Building the Kantorovich potential of three electrons on 6 sites of a face-centred cubic lattice

A finite lattice model has three electrons, at most one per site. With coordinates in units of 1/√2, the sites are A (2,3,0), B (0,0,1), C (1,1,1), D (2,2,1), E (0,1,2), F (0,2,3). The Coulomb pair energy 36/r is rounded to w = 36, 21, 18, 15, 14 at squared distances r² = 1, 3, 4, 6, 7. The mean occupations are ρ = A 0.1, B 0.4, C 0.9, D 0.6, E 0.7, F 0.3. A plan is a mixture of configurations (lists of occupied sites) with these means, and V is the least mean repulsion of any plan. No quantum state with these occupations has less.

The pair energies are
   B  C  D  E  F
A 14 21 36 15 14
B    36 18 36 18
C       36 36 21
D          21 18
E             36

Given any potential u on the sites, call a configuration's repulsion minus its sum of u its net energy. If c is the lowest of the 20 net energies, averaging gives V ≥ c + Σ u_i ρ_i. Start from the Fermi–Amaldi potential, 2/3 of Σ_{j≠i} w_ij ρ_j, rounded: u = A 41, B 50, C 46, D 42, E 48, F 42. The lowest is ABF, with c = 46 − 41 − 50 − 42 = −87, so V ≥ −87 + 136.9 = 49.9.

If every lowest configuration has at most k electrons in a set S, but ρ(S) > k, raising u on S by δ gains δ(ρ(S) − k), until a fuller configuration ties. Each step scans many sets for an S with a large gain. It lists the configurations that are lowest, then one that ties with them soonest and its present net energy.
1. S = CE has ρ = 1.6 but gets none from ABF. ACE has 2 there, at 72 − 41 − 46 − 48 = −63, so δ = 24/2 = 12. Now u = (41, 50, 58, 42, 60, 42), c = −87, V ≥ 69.1.
2. S = CD has ρ = 1.5 but gets at most 1 from ABF, ACE. CDE has 2 there, at 93 − 58 − 42 − 60 = −67, so δ = 20. Now u = (41, 50, 78, 62, 60, 42), c = −107, V ≥ 79.1.
3. S = BCEF has ρ = 2.3 but gets 2 from ACE, CDE, CDF. BCF has 3 there, at 75 − 50 − 78 − 42 = −95, so δ = 12. Now u = (41, 62, 90, 62, 72, 54), c = −131, V ≥ 82.7.
4. S = BE has ρ = 1.1 but gets at most 1 from ACE, BCF, CDE, CDF. BDE has 2 there, at 75 − 62 − 62 − 72 = −121, so δ = 10. Now u = (41, 72, 90, 62, 82, 54), c = −141, V ≥ 83.7.

The lowest configurations can now be mixed into ρ, and such a plan attains the bound:
probability | configuration | repulsion | sum of u
0.5 | CDE | 36 + 36 + 21 = 93 | 234
0.3 | BCF | 36 + 18 + 21 = 75 | 216
0.1 | ACE | 21 + 15 + 36 = 72 | 213
0.1 | BDE | 18 + 36 + 21 = 75 | 216
Hence V = 0.5·93 + 0.3·75 + 0.1·72 + 0.1·75 = 83.7, which is 19.31 below the mean field, Σ_{i<j} w_ij ρ_i ρ_j = 103.01. Relative to that 19.31, the gap was 175% initially, 76% after step 1, 24% after step 2 and 5.2% after step 3.